Li₃He¹⁰⁺ as an irregular planar cluster: a lower bound from the local energy, built term by term

An electron moves around these fixed nuclei, with positions (x, y, z) in bohr:
  1: charge 2 at (−0.01, 0.17, 0)
  2: charge 3 at (−0.45, 0.05, 0)
  3: charge 3 at (0.08, −0.21, 0)
  4: charge 3 at (0.38, 0.11, 0)
E is the ground-state energy. In atomic units, without the constant repulsion between the nuclei, H = −∇²/2 + V, where V is the sum over the nuclei of −(charge)/(distance from the nucleus). Write Δ for ∇².
A variational calculation with many Gaussians gives E ≈ −22.57 (computed). The task is to prove a lower bound without a basis set.

Terms that are alike share a coefficient, and are written as sums:
  Σ is over all the nuclei
  Σ_A is over nucleus 1
  Σ_B is over nucleus 2
  Σ_C is over nucleus 3
  Σ_D is over nucleus 4
  Σ_K is over the pair (1, 3), 0.39 apart
  Σ_L is over the pair (1, 4), 0.39 apart
  Σ_M is over the pair (1, 2), 0.46 apart
  Σ_N is over the pair (3, 4), 0.44 apart
  Σ_O is over the pair (2, 3), 0.59 apart
  Σ_T is over the triple (1, 3, 4)
  Σ_U is over the triple (1, 2, 3)
Inside a sum, a, b and d are the electron's distances from the first, second and third nucleus. So |∇a| = 1 and Δa = 2/a, and c = ∇a·∇b is the cosine of the angle between the directions to the two nuclei. Also r² = x² + y² + z².

The local energy of φ = exp(−S) is
  W = Hφ/φ = V + ΔS/2 − |∇S|²/2.
For any state ψ, integration by parts gives ⟨ψ|H − W|ψ⟩ = ∫|∇ψ − ψ∇φ/φ|²/2 ≥ 0, so E ≥ inf W (Barta's inequality). Here S must be finite inside the region. It may have cusps, but no kink across a surface, which would add a delta function to W. W is concave in the coefficients of S, so optimizing them is a convex problem with one constraint for each configuration, and only a few constraints are active. Adding a multiple of f to S changes W at the rate Δf/2 − ∇S·∇f. It can raise the best bound by at most its coefficient times the sum of these rates, weighted by the active constraints' Lagrange multipliers. Limits are for ε → 0⁺. Where W diverges, the constraint is that its leading coefficient is not negative, and the rates are those of that coefficient. The rates use the printed coefficients. Multipliers and optimized values are only computed. The multipliers add up to 1, apart from those where W diverges, and negligible ones are left out. “Proved” means that W ≥ the bound was verified for all configurations by interval arithmetic on boxes, with 1/r as a coordinate far away, and with each pole bounded through its coefficient. Proved bounds are rounded down, and the gaps and their percentages come from the bounds and E as printed.

Start with S = α Σ_A(a) + β Σ_B(a) + γ Σ_C(a) + δ Σ_D(a), a product of orbitals on all the nuclei. W's poles at the nuclei must not be negative, so α ≥ 2, β ≥ 3, γ ≥ 3 and δ ≥ 3. But far away all the ∇a are parallel, so |∇S|² tends to at least 121, and the best bound is only −121/2. S needs each cusp only near its own nucleus.

Each new term comes from a scan of simple ones, with additive constants sized from the variational calculation. Every candidate in turn is added, with all the coefficients roughly optimized, and one is picked by how close its bound comes to the computed E, with a penalty for a long formula. The other candidates shown are sampled afterwards, favouring those that gain, but leaving out any that beat it or nearly tie. Pairs of the candidates shown are tried too, though some may be skipped. A pair is kept only if it looks clearly better than those tried that include the term picked and have no tiny coefficient. The search also tries dropping a term that it added earlier, or changing any additive constant in it. These tries are reported only when they are adopted.

Round 1. About 430 candidates are tried for a term ηf, including these:
  f = Σ_N(ln(0.3 + ab)), Δf = Σ_N(2a/(b(0.3 + ab)) + 2b/(a(0.3 + ab)) + 2c/(0.3 + ab) − a²/(0.3 + ab)² − b²/(0.3 + ab)² − 2abc/(0.3 + ab)²).
  f = ln(Σ(exp(−4a))), for which, with m for the sum, ∇m = Σ((−4 exp(−4a))∇a), Δm = Σ((16 − 8/a) exp(−4a)) and Δf = Δm/m − |∇m|²/m².
  f = Σ_M((a − b)²/(a + b)²), Δf = Σ_M(4(a − b)/(a(a + b)²) − 4(a − b)/(b(a + b)²) + 4(1 − c)/(a + b)² − 4(a − b)²/(a(a + b)³) − 4(a − b)²/(b(a + b)³) + 12(1 + c)(a − b)²/(a + b)⁴).
  f = Σ_A(ln(0.3 + a²)), Δf = Σ_A(6/(0.3 + a²) − 4a²/(0.3 + a²)²).
  f = Σ_O(ab/(0.3 + a + b)), Δf = Σ_O(2a/(b(0.3 + a + b)) + 2b/(a(0.3 + a + b)) + 2c/(0.3 + a + b) − 2a(2 + c)/(0.3 + a + b)² − 2b(2 + c)/(0.3 + a + b)² + 4ab(1 + c)/(0.3 + a + b)³).
  f = Σ_N(ln(0.1 + ab)), Δf = Σ_N(2a/(b(0.1 + ab)) + 2b/(a(0.1 + ab)) + 2c/(0.1 + ab) − a²/(0.1 + ab)² − b²/(0.1 + ab)² − 2abc/(0.1 + ab)²).
  f = Σ_A(ln(1 + a)), Δf = Σ_A(2/(a(1 + a)) − 1/(1 + a)²).
With all the coefficients optimized again:
  f | best η | bound
  Σ_N(ln(0.3 + ab)) | 2.4 | −42.6
  ln(Σ(exp(−4a))) | −0.80 | −23.3
  Σ_M((a − b)²/(a + b)²) | −0.60 | −40.0
  Σ_A(ln(0.3 + a²)) | no gain (meaning under about 1% of what is left to gain)
  Σ_O(ab/(0.3 + a + b)) | 6.0 | −37.6
  Σ_N(ln(0.1 + ab)) | 0.97 | −42.2
  Σ_A(ln(1 + a)) | 13 | −36.2
Keep ln(Σ(exp(−4a))), so that S = α Σ_A(a) + β Σ_B(a) + γ Σ_C(a) + δ Σ_D(a) + η ln(Σ(exp(−4a))).
With η = −0.8, δ = 1, γ = 0.95, β = 0.65 and α = 0.1, E ≥ −23.36 is proved, which leaves a gap of 0.79 to the computed E.
At the optimum, the active constraints are:
  (1) (0.24, 0.31, 0), 0.24 from nucleus 4: multiplier 0.42
  (2) (0.02, −0.07, 0.18), 0.24 from nucleus 3: multiplier 0.37
  (3) (0.067, −0.324, 0), 0.11 from nucleus 3: multiplier 0.16
  (4) (−0.55, 0.08, 0), 0.10 from nucleus 2: multiplier 0.04
  (5) (0.48, 0.22, 0), 0.15 from nucleus 4: multiplier 0.01

Round 2. About 320 candidates are tried for a term ζf, including these:
  f = Σ_T(abd/(a + b + d)³).
  f = ln(Σ(1/(0.5 + a²))), for which, with m for the sum, ∇m = Σ((−2a/(0.5 + a²)²)∇a), Δm = Σ(8a²/(0.5 + a²)³ − 6/(0.5 + a²)²) and Δf = Δm/m − |∇m|²/m².
  f = Σ_D(√(0.1 + a²)), Δf = Σ_D(3/√(0.1 + a²) − a²/((0.1 + a²)√(0.1 + a²))).
  f = Σ_U(abd/(a + b + d)³).
  f = ln(Σ(1/(0.5 + a)²)), for which, with m for the sum, ∇m = Σ((−2/(0.5 + a)³)∇a), Δm = Σ(6/(0.5 + a)⁴ − 4/(a(0.5 + a)³)) and Δf = Δm/m − |∇m|²/m².
  f = Σ_D(ln(0.3 + a)), Δf = Σ_D(2/(a(0.3 + a)) − 1/(0.3 + a)²).
With all the coefficients optimized again:
  f | rates at (1), (2), (3), (4), (5) | weighted sum | best ζ | bound
  Σ_T(abd/(a + b + d)³) | −0.14, −0.24, 0.089, −0.035, −0.093 | −0.14 | −0.42 | −23.29
  ln(Σ(1/(0.5 + a²))) | −0.13, −1.7, 0.99, 2.1, 2.0 | −0.42 | −0.56 | −23.13
  Σ_D(√(0.1 + a²)) | 1.5, 0.40, −2.0, −4.2, 1.7 | 0.31 | 0.40 | −23.24
  Σ_U(abd/(a + b + d)³) | −0.055, −0.26, 0.11, 0.17, −0.058 | −0.095 | −0.62 | −23.29
  ln(Σ(1/(0.5 + a)²)) | 2.3, 0.45, −0.80, −1.9, 3.3 | 0.96 | 0.15 | −23.22
  Σ_D(ln(0.3 + a)) | 0.50, −0.76, −3.8, −4.0, 0.069 | −0.84 | −0.15 | −23.25
Keep ln(Σ(1/(0.5 + a²))), so that S = α Σ_A(a) + β Σ_B(a) + γ Σ_C(a) + δ Σ_D(a) + η ln(Σ(exp(−4a))) + ζ ln(Σ(1/(0.5 + a²))).
With ζ = −0.6, η = −0.82, δ = 0.74, γ = 0.79, β = 0.463 and α = −0.05, E ≥ −23.16 is proved, which leaves a gap of 0.59.
At the optimum, the active constraints are:
  (1) (0.05, −0.07, 0.33), 0.36 from nucleus 3: multiplier 0.47
  (2) (0.232, 0.295, 0), 0.24 from nucleus 4: multiplier 0.37
  (3) (0.01, −0.04, 0), 0.18 from nucleus 3: multiplier 0.1
  (4) (0.07, −0.25, 0), 0.041 from nucleus 3: multiplier 0.05
  (5) (−0.47, 0.06, 0), 0.022 from nucleus 2: multiplier 0.01

Round 3. About 320 candidates are tried for a term κf, including these:
  f = ln(Σ_A(exp(−6a)) + 2 Σ_B(exp(−6a)) + Σ_C(exp(−6a)) + Σ_D(exp(−6a))).
  f = ln(Σ_A(exp(−3a)) + Σ_B(exp(−3a)) + 0.2 Σ_C(exp(−3a)) + Σ_D(exp(−3a))).
  f = ln(Σ_A(exp(−6a)) + Σ_B(exp(−6a)) + 10 Σ_C(exp(−6a)) + Σ_D(exp(−6a))).
  f = Σ_K(a/(a + b)), Δf = Σ_K(2/(a(a + b)) − 2(2 + c)/(a + b)² − 2a/(b(a + b)²) + 4a(1 + c)/(a + b)³).
  f = ln(Σ_A(exp(−3a)) + Σ_B(exp(−3a)) + 5 Σ_C(exp(−3a)) + Σ_D(exp(−3a))).
One more from the sample is left out, because its weighted sum of rates is unreliable.
With all the coefficients optimized again:
  f | rates at (1), (2), (3), (4), (5) | weighted sum | best κ | bound
  ln(Σ_A(exp(−6a)) + 2 Σ_B(exp(−6a)) + Σ_C(exp(−6a)) + Σ_D(exp(−6a))) | 14, 4.6, −8.0, −89, −220 | 0.83 | 0.17 | −23.00
  ln(Σ_A(exp(−3a)) + Σ_B(exp(−3a)) + 0.2 Σ_C(exp(−3a)) + Σ_D(exp(−3a))) | 5.5, −0.25, −7.7, −6.3, −83 | 0.58 | 0.037 | −23.12
  ln(Σ_A(exp(−6a)) + Σ_B(exp(−6a)) + 10 Σ_C(exp(−6a)) + Σ_D(exp(−6a))) | 9.2, 8.8, −23, −110, −170 | −1.9 | −0.070 | −23.07
  Σ_K(a/(a + b)) | 0.063, 0.93, −0.95, −31, −0.015 | −1.3 | −0.019 | −23.12
  ln(Σ_A(exp(−3a)) + Σ_B(exp(−3a)) + 5 Σ_C(exp(−3a)) + Σ_D(exp(−3a))) | 4.7, 3.2, −11, −49, −48 | −0.64 | −0.25 | −23.09
Keep ln(Σ_A(exp(−6a)) + 2 Σ_B(exp(−6a)) + Σ_C(exp(−6a)) + Σ_D(exp(−6a))), so that S = α Σ_A(a) + β Σ_B(a) + γ Σ_C(a) + δ Σ_D(a) + η ln(Σ(exp(−4a))) + ζ ln(Σ(1/(0.5 + a²))) + κ ln(Σ_A(exp(−6a)) + 2 Σ_B(exp(−6a)) + Σ_C(exp(−6a)) + Σ_D(exp(−6a))).
With κ = 0.17, ζ = −0.6, η = −1.17, δ = 0.64, γ = 0.68, β = 0.39 and α = −0.189, E ≥ −23.02 is proved, which leaves a gap of 0.45.
At the optimum, the active constraints are:
  (1) (0.05, −0.09, 0.32), 0.34 from nucleus 3: multiplier 0.53
  (2) (0.38, 0.24, 0), 0.13 from nucleus 4: multiplier 0.19
  (3) (0.04, 0.02, 0), 0.16 from nucleus 1: multiplier 0.13
  (4) (−0.31, 0.2, 0), 0.21 from nucleus 2: multiplier 0.1
  (5) (0.07, −0.26, 0), 0.051 from nucleus 3: multiplier 0.05

Round 4. About 310 candidates are tried for a term νf, including these:
  f = x²/(0.3 + r²)², Δf = 2/(0.3 + r²)² − 28x²/(0.3 + r²)³ + 24r²x²/(0.3 + r²)⁴.
  f = Σ_K(ln(a² + b²)), Δf = Σ_K(12/(a² + b²) − 4a²/(a² + b²)² − 4b²/(a² + b²)² − 8abc/(a² + b²)²).
  f = ln(Σ_A(exp(−2.5a)) + 0.1 Σ_B(exp(−2.5a)) + Σ_C(exp(−2.5a)) + Σ_D(exp(−2.5a))).
  f = √(0.3 + r²), Δf = 3/√(0.3 + r²) − r²/((0.3 + r²)√(0.3 + r²)).
  f = Σ_B(a²/(1 + a)), Δf = Σ_B(6/(1 + a) − 6a/(1 + a)² + 2a²/(1 + a)³).
  f = (x³ − 3xy²)/(0.1 + r²)³, Δf = −54x³/(0.1 + r²)⁴ + 162xy²/(0.1 + r²)⁴ + 48r²x³/(0.1 + r²)⁵ − 144r²xy²/(0.1 + r²)⁵.
With all the coefficients optimized again:
  f | rates at (1), (2), (3), (4), (5) | weighted sum | best ν | bound
  x²/(0.3 + r²)² | 5.9, −4.6, 11, −7.6, 7.2 | 3.3 | 0.040 | −22.92
  Σ_K(ln(a² + b²)) | −9.9, −11, 73, −5.7, −5.7 | 1.3 | no gain
  ln(Σ_A(exp(−2.5a)) + 0.1 Σ_B(exp(−2.5a)) + Σ_C(exp(−2.5a)) + Σ_D(exp(−2.5a))) | 4.1, −1.7, −8.6, 0.11, −18 | −0.16 | −0.061 | −22.99
  √(0.3 + r²) | −0.19, −0.85, 2.8, 0.30, 0.25 | 0.14 | 0.19 | −22.98
  Σ_B(a²/(1 + a)) | −0.16, −1.3, 1.7, 1.9, 0.019 | 0.080 | 0.11 | −22.99
  (x³ − 3xy²)/(0.1 + r²)³ | 4.5, 64, −1.6, −68, 230 | 19 | 0.00079 | −22.99
Keep x²/(0.3 + r²)², so that S = α Σ_A(a) + β Σ_B(a) + γ Σ_C(a) + δ Σ_D(a) + η ln(Σ(exp(−4a))) + ζ ln(Σ(1/(0.5 + a²))) + κ ln(Σ_A(exp(−6a)) + 2 Σ_B(exp(−6a)) + Σ_C(exp(−6a)) + Σ_D(exp(−6a))) + νx²/(0.3 + r²)².
With ν = 0.04, κ = 0.13, ζ = −0.6, η = −1.114, δ = 0.67, γ = 0.626, β = 0.43 and α = −0.2, E ≥ −22.94 is proved, which leaves a gap of 0.37.
At the optimum, the active constraints are:
  (1) (0.17, −0.1, 0.34), 0.37 from nucleus 3: multiplier 0.43
  (2) (−0.27, 0.18, 0), 0.22 from nucleus 2: multiplier 0.2
  (3) (0.35, 0.29, 0), 0.18 from nucleus 4: multiplier 0.2
  (4) (0.09, 0.02, 0), 0.18 from nucleus 1: multiplier 0.13
  (5) (0.09, −0.25, 0), 0.041 from nucleus 3: multiplier 0.04

Round 5. About 300 candidates are tried for a term τf, including these:
  f = Σ_D(ln(0.3 + a)).
  f = Σ_T(ln(a + b + d)).
  f = ln(0.2 Σ_A(exp(−4a)) + Σ_B(exp(−4a)) + Σ_C(exp(−4a)) + Σ_D(exp(−4a))).
  f = z²/√(0.3 + r²), Δf = −7z²/((0.3 + r²)√(0.3 + r²)) + 3r²z²/((0.3 + r²)²√(0.3 + r²)) + 2/√(0.3 + r²).
  f = z²/(0.03 + r²)², Δf = 2/(0.03 + r²)² − 28z²/(0.03 + r²)³ + 24r²z²/(0.03 + r²)⁴.
The rates are left out, because not all their weighted sums are reliable.
With all the coefficients optimized again:
  f | best τ | bound
  Σ_D(ln(0.3 + a)) | −0.10 | −22.88
  Σ_T(ln(a + b + d)) | −0.020 | −22.92
  ln(0.2 Σ_A(exp(−4a)) + Σ_B(exp(−4a)) + Σ_C(exp(−4a)) + Σ_D(exp(−4a))) | −0.082 | −22.87
  z²/√(0.3 + r²) | −0.048 | −22.91
  z²/(0.03 + r²)² | 0.000063 | −22.92
Keep ln(0.2 Σ_A(exp(−4a)) + Σ_B(exp(−4a)) + Σ_C(exp(−4a)) + Σ_D(exp(−4a))), so that S = α Σ_A(a) + β Σ_B(a) + γ Σ_C(a) + δ Σ_D(a) + η ln(Σ(exp(−4a))) + ζ ln(Σ(1/(0.5 + a²))) + κ ln(Σ_A(exp(−6a)) + 2 Σ_B(exp(−6a)) + Σ_C(exp(−6a)) + Σ_D(exp(−6a))) + νx²/(0.3 + r²)² + τ ln(0.2 Σ_A(exp(−4a)) + Σ_B(exp(−4a)) + Σ_C(exp(−4a)) + Σ_D(exp(−4a))).
With τ = −0.08, ν = 0.04, κ = 0.15, ζ = −0.6, η = −1.067, δ = 0.59, γ = 0.614, β = 0.367 and α = −0.104, E ≥ −22.88 is proved, which leaves a gap of 0.31.
At the optimum, the active constraints are:
  (1) (0.15, −0.09, 0.32), 0.35 from nucleus 3: multiplier 0.574
  (2) (−0.21, 0.04, 0.09), 0.25 from nucleus 1: multiplier 0.21
  (3) (0.44, 0.2, 0), 0.11 from nucleus 4: multiplier 0.08
  (4) (0.1, 0.15, 0), 0.11 from nucleus 1: multiplier 0.08
  (5) (0.1, −0.26, 0), 0.054 from nucleus 3: multiplier 0.05
  (6) (−0.01, 0.2, 0), 0.030 from nucleus 1: multiplier 0.006

Round 6. About 280 candidates are tried for a term ξf, including these:
  f = Σ_N(ln(0.3 + ab)).
  f = ln(Σ_A(exp(−2.5a)) + Σ_B(exp(−2.5a)) + Σ_C(exp(−2.5a)) + 0.03 Σ_D(exp(−2.5a))).
  f = z²/√(0.3 + r²).
  f = Σ_K(1/(0.3 + ab)), Δf = Σ_K(−2a/(b(0.3 + ab)²) − 2b/(a(0.3 + ab)²) − 2c/(0.3 + ab)² + 2a²/(0.3 + ab)³ + 2b²/(0.3 + ab)³ + 4abc/(0.3 + ab)³).
  f = Σ_L(a/(1 + b)), Δf = Σ_L(2/(a(1 + b)) − 2a/(b(1 + b)²) − 2c/(1 + b)² + 2a/(1 + b)³).
With all the coefficients optimized again:
  f | rates at (1), (2), (3), (4), (5), (6) | weighted sum | best ξ | bound
  Σ_N(ln(0.3 + ab)) | −2.0, 0.26, 6.1, 4.0, 20, −0.74 | 0.71 | 0.042 | −22.848
  ln(Σ_A(exp(−2.5a)) + Σ_B(exp(−2.5a)) + Σ_C(exp(−2.5a)) + 0.03 Σ_D(exp(−2.5a))) | 4.23, −4.19, 6.82, −10.9, −18.5, −41.7 | 0.047 | no gain
  z²/√(0.3 + r²) | −3.3, 1.1, 1.4, 1.7, 1.6, 1.7 | −1.3 | −0.050 | −22.818
  Σ_K(1/(0.3 + ab)) | 7.7, −3.5, 12, −23, −59, −130 | −0.93 | no gain
  Σ_L(a/(1 + b)) | −1.1, 0.98, −3.4, 6.9, −1.8, 21 | −0.11 | −0.067 | −22.864
Keep z²/√(0.3 + r²), so that S = α Σ_A(a) + β Σ_B(a) + γ Σ_C(a) + δ Σ_D(a) + η ln(Σ(exp(−4a))) + ζ ln(Σ(1/(0.5 + a²))) + κ ln(Σ_A(exp(−6a)) + 2 Σ_B(exp(−6a)) + Σ_C(exp(−6a)) + Σ_D(exp(−6a))) + νx²/(0.3 + r²)² + τ ln(0.2 Σ_A(exp(−4a)) + Σ_B(exp(−4a)) + Σ_C(exp(−4a)) + Σ_D(exp(−4a))) + ξz²/√(0.3 + r²).
With ξ = −0.05, τ = −0.1, ν = 0.03, κ = 0.14, ζ = −0.7, η = −1.04, δ = 0.53, γ = 0.59, β = 0.31 and α = −0.078, E ≥ −22.83 is proved, which leaves a gap of 0.26.

In all, S = −0.078 Σ_A(a) + 0.31 Σ_B(a) + 0.59 Σ_C(a) + 0.53 Σ_D(a) − 1.04 ln(Σ(exp(−4a))) − 0.7 ln(Σ(1/(0.5 + a²))) + 0.14 ln(Σ_A(exp(−6a)) + 2 Σ_B(exp(−6a)) + Σ_C(exp(−6a)) + Σ_D(exp(−6a))) + 0.03x²/(0.3 + r²)² − 0.1 ln(0.2 Σ_A(exp(−4a)) + Σ_B(exp(−4a)) + Σ_C(exp(−4a)) + Σ_D(exp(−4a))) − 0.05z²/√(0.3 + r²)
gives E ≥ −22.83. The gap is 1.2% of the binding energy, −E.